Heisenberg star of four spins with a mode that stretches one bond

With Pauli matrices X, Y, Z, and no cut-off on the quanta, whose energy is the unit,
H = h + a†a + gV(a + a†), g = 0.8,
h = 0.5(Z₁ + Z₂ + Z₃ + Z₄) + X₁X₂ + Y₁Y₂ + Z₁Z₂ + X₁X₃ + Y₁Y₃ + Z₁Z₃ + X₁X₄ + Y₁Y₄ + Z₁Z₄,
V = X₁X₃ + Y₁Y₃ + Z₁Z₃.
Enclose the lowest energy E.

Bounds, which may include a small safety margin, are rounded outwards (lower ones down, upper ones up). Gaps come from the printed numbers.

h has the lowest level −6.000. With |A|² = A†A, dropping |a + gV|² leaves h − 0.64V² ≥ −10.747, where
V² = 3 − 2(X₁X₃ + Y₁Y₃ + Z₁Z₃).
The bound ignores the commutators
C = [h, V] = 2i(X₁Y₂Z₃ − X₁Z₂Y₃ − Y₁X₂Z₃ + Y₁Z₂X₃ + Z₁X₂Y₃ − Z₁Y₂X₃ − X₁Y₃Z₄ + X₁Z₃Y₄ + Y₁X₃Z₄ − Y₁Z₃X₄ − Z₁X₃Y₄ + Z₁Y₃X₄),
D = [V, C] = −8(X₁X₂ + Y₁Y₂ + Z₁Z₂ + X₁X₄ + Y₁Y₄ + Z₁Z₄ − X₂X₃ − Y₂Y₃ − Z₂Z₃ − X₃X₄ − Y₃Y₄ − Z₃Z₄),
C†C = 48 − 8(X₁X₂ + Y₁Y₂ + Z₁Z₂ + X₁X₄ + Y₁Y₄ + Z₁Z₄ + X₂X₃ + Y₂Y₃ + Z₂Z₃ + X₃X₄ + Y₃Y₄ + Z₃Z₄) − 16(X₁X₃ + Y₁Y₃ + Z₁Z₃ − X₂X₄ − Y₂Y₄ − Z₂Z₄) − 16(X₁X₂X₃X₄ + Y₁Y₂Y₃Y₄ + Z₁Z₂Z₃Z₄) − 8(X₁X₂Y₃Y₄ + X₁X₂Z₃Z₄ + X₁Y₂Y₃X₄ + X₁Z₂Z₃X₄ + Y₁X₂X₃Y₄ + Y₁Y₂X₃X₄ + Y₁Y₂Z₃Z₄ + Y₁Z₂Z₃Y₄ + Z₁X₂X₃Z₄ + Z₁Y₂Y₃Z₄ + Z₁Z₂X₃X₄ + Z₁Z₂Y₃Y₄).

Eigenstates have ⟨[H, Va]⟩ = ⟨(C − V)a − gV²⟩ = 0. Adding cg times this and its adjoint turns the square into |a + g(1 − c)V − gcC|², and leaves h − g²[(1 + c²)V² − c(1 − c)D + c²C†C]. Its lowest level, a lower bound on E for any c, is at least −10.453 at c = 0.02, −10.355 at 0.03, −10.264 at 0.05, −10.644 at 0.1 and −11.835 at 0.15 (near the best of eleven values tried, 10 ms in all). For c = 0.05 the operator is
h − 0.6416V² + 0.0304D − 0.0016C†C = −2.0016 + 0.5(Z₁ + Z₂ + Z₃ + Z₄) + 0.7696(X₁X₂ + Y₁Y₂ + Z₁Z₂ + X₁X₄ + Y₁Y₄ + Z₁Z₄) + 2.3088(X₁X₃ + Y₁Y₃ + Z₁Z₃) + 0.256(X₂X₃ + Y₂Y₃ + Z₂Z₃ + X₃X₄ + Y₃Y₄ + Z₃Z₄) − 0.0256(X₂X₄ + Y₂Y₄ + Z₂Z₄) + 0.0256(X₁X₂X₃X₄ + Y₁Y₂Y₃Y₄ + Z₁Z₂Z₃Z₄) + 0.0128(X₁X₂Y₃Y₄ + X₁X₂Z₃Z₄ + X₁Y₂Y₃X₄ + X₁Z₂Z₃X₄ + Y₁X₂X₃Y₄ + Y₁Y₂X₃X₄ + Y₁Y₂Z₃Z₄ + Y₁Z₂Z₃Y₄ + Z₁X₂X₃Z₄ + Z₁Y₂Y₃Z₄ + Z₁Z₂X₃X₄ + Z₁Z₂Y₃Y₄).

The adiabatic bound works with the coordinate q = (a + a†)/2 instead. The zero-point energy of an oscillator of frequency κ gives a†a ≥ (1 − κ²)q² − (1 − κ)/2, and what is left can be minimized at each q. The lowest level of h + 1.6qV is concave in q, so it lies above its chords, and its slope is at most 4.8 in size. At q = −2.8, −2.4, …, 2.8 it is at least −7.481, −6.841, −6.201, −5.561, −5.089, −4.951, −5.203, −6.001, −7.273, −8.827, −10.526, −12.302, −14.123, −15.97, −17.834. With κ = 0.05 the worst piece is −4.888 − 4.6175q + 0.9975q² − 0.475, at q ≈ 2.315, so E ≥ −10.707. A finer and wider grid gives −10.705 at κ = 0.05, and a coherent state at q = 2.3 gives E ≤ −10.215.

Ritz gives −7.223 with 1 quantum, −8.085 with 2, −9.160 with 4, −10.031 with 8 and −10.23076 with 16. From below, E ≥ x if every 16×16 pivot Fₙ = h + n − x − (n + 1)g²VFₙ₊₁⁻¹V is positive, where a completed square shows Fₙ ≥ n/2 for large n. With that and Ritz at 44 quanta, E is in [−10.2312028, −10.2312026] (90 ms). Relative to the shift from h's level (≈ 4.23) the gaps are 12% (square), 0.78% (commutator) and 11% (adiabatic).

uncertified means | h | V² | D | C†C
lowest level at c = 0 | −5.54 | 8.13 | 28.15 | 128.00
at c = 0.05 | −4.99 | 8.70 | 17.07 | 128.00
Ritz state, with ⟨a†a⟩ ≈ 5.3 | −4.87 | 8.77 | 14.89 | 128.00

As g varies, with the lower bounds on the left:
g | square | commutator (c) | adiabatic (κ) | E | coherent state
0.2 | −6.258 | −6.161 (0.1) | −6.402 (0.6) | [−6.142, −6.141] | −6.122
0.4 | −7.070 | −6.743 (0.1) | −7.080 (0.25) | [−6.693, −6.692] | −6.645
0.6 | −8.536 | −8.086 (0.1) | −8.445 (0.1) | [−8.001, −8.000] | −7.965
0.8 | −10.747 | −10.264 (0.05) | −10.705 (0.05) | [−10.232, −10.231] | −10.215
1.2 | −17.528 | −17.202 (0.03) | −17.679 (0) | [−17.183, −17.182] | −17.173
1.6 | −27.391 | −27.195 (0.02) | −27.667 (0) | [−27.168, −27.167] | −27.164